Two bosons and an impurity in a one-dimensional trap

Two identical bosons A of mass 2 and an atom B of mass 3 move on a continuous line, each in a harmonic trap with ħ = ω = 1. Pairs repel by gδ(x − x′), with g(AA) = 3 and g(AB) = 0.5. E is the lowest level of odd parity of the internal motion, without the centre of mass's ½.

Bounds are rounded outwards (lower ones down, upper ones up). Gaps come from the printed numbers.

In mass-scaled coordinates this is a plane oscillator, where a pair of reduced mass μ makes a δ line of strength γ = g√μ: 3√1 = 3.0000 for AA and 0.5√(6/5) = 0.54772 for AB. Each ordering fills a wedge of angle φ, with cos²φ = 1 × (6/5)/2² = 3/10 (56.79°) for AAB and cos²φ = (6/5) × (6/5)/3² = 4/25 (66.42°) for ABA. Free levels are 2, 4, 4, 6, 6, 6, 8, 8, …, and hard cores on all three pairs give 1 + 180°/56.79° in AAB, so 2 ≤ E ≤ 4.170.

In the free state with (1, 0) quanta along and across AA, √π V = 3.0000 + 2 × 0.54772 × 3/10 ≈ 3.329, so first order estimates 2 + 3.329/√π = 3.878.

Weinstein weakens each line by letting it act on only n Hermite modes. With G their free resolvent, each negative eigenvalue of 1/γ + G(ε) is a level lifted above ε. Take ε = 2.91 and the mode x exp(−x²/2), which leaves 1.41 for the motion across. On one line G = Γ(−0.455)/2Γ(0.045) = −0.0826. Between lines whose directions differ by θ, √π G = Σⱼ C(2j, j) 4⁻ʲ cos²ʲ⁻¹θ (cos²θ − 2j sin²θ)/(2j + 2 − ε):
AA and AB, θ = 56.79°: √(3/10) × [−1/0.91 − (11/20)/1.09 − (9/32)/3.09 − (351/3200)/5.09 − 0.0391/7.09 + …], so the whole series gives G = −0.5326
AB and the other AB, θ = 180° − 66.42°: −√(4/25) × [−1/0.91 − (19/25)/1.09 − (24/125)/3.09 − (122/3125)/5.09 − 0.00735/7.09 + …], so G = 0.4214.
On AA and the normalized sum of the AB modes (whose coupling to AA gains √2), 1/γ + G = [[0.3333 − 0.0826, −0.7532], [−0.7532, 1.8257 − 0.0826 + 0.4214]], with eigenvalues −0.010 and 2.43. Of one free level under 2.91, none can stay, so E ≥ 2.91. At 2.96, [[0.297, −0.740], [−0.740, 2.206]] lifts zero of one, too few.

Rayleigh–Ritz with polynomials in each wedge's polar coordinates gives upper bounds. Gaps are relative to the shift from 2, about 0.941.
n | trial functions | lower | upper | gap | time
1 | 4 | 2.91 | 3.16 | 27% | 70 ms
2 | 12 | 2.9395 | 2.9427 | 0.34% | 80 ms
4 | 40 | 2.94117 | 2.94140 | 0.024% | 90 ms
8 | 84 | 2.941361 | 2.941393 | 0.0034% | 0.12 s
16 | 180 | 2.9413877 | 2.9413927 | 0.00053% | 0.24 s
32 | 288 | 2.94139180 | 2.94139262 | 8.7×10⁻⁵% | 0.54 s
So 2.94139180 ≤ E ≤ 2.94139262. Eight modes give 2.145 without AA (whose trial ⟨V⟩ is 0.290) and 2.688 without AB (whose trial ⟨V⟩ is 0.198).

The same methods enclose the other low levels of this symmetry.
level | free | bounds (lower at n = 8) | all cores hard
second | 4 | [4.853272, 4.853345] | 3 + 180°/56.79° ≈ 6.170 in AAB
third | 4 | [4.871479, 4.871515] | 1 + 360°/66.42° ≈ 6.420 in ABA
fourth | 6 | [6.547261, 6.547263] | 1 + 360°/56.79° ≈ 7.339 in AAB
fifth | 6 | [6.79266, 6.79290] | 5 + 180°/56.79° ≈ 8.170 in AAB
sixth | 6 | [6.841214, 6.841245] | 3 + 360°/66.42° ≈ 8.420 in ABA

Scaling all couplings:
g(AA), g(AB) | lower at n = 16 | upper
0.3, 0.05 | 2.1710937 | 2.1710938
1.5, 0.25 | 2.6253320 | 2.6253337
6, 1 | 3.2888347 | 3.2888442
30, 5 | 3.9215178 | 3.9215278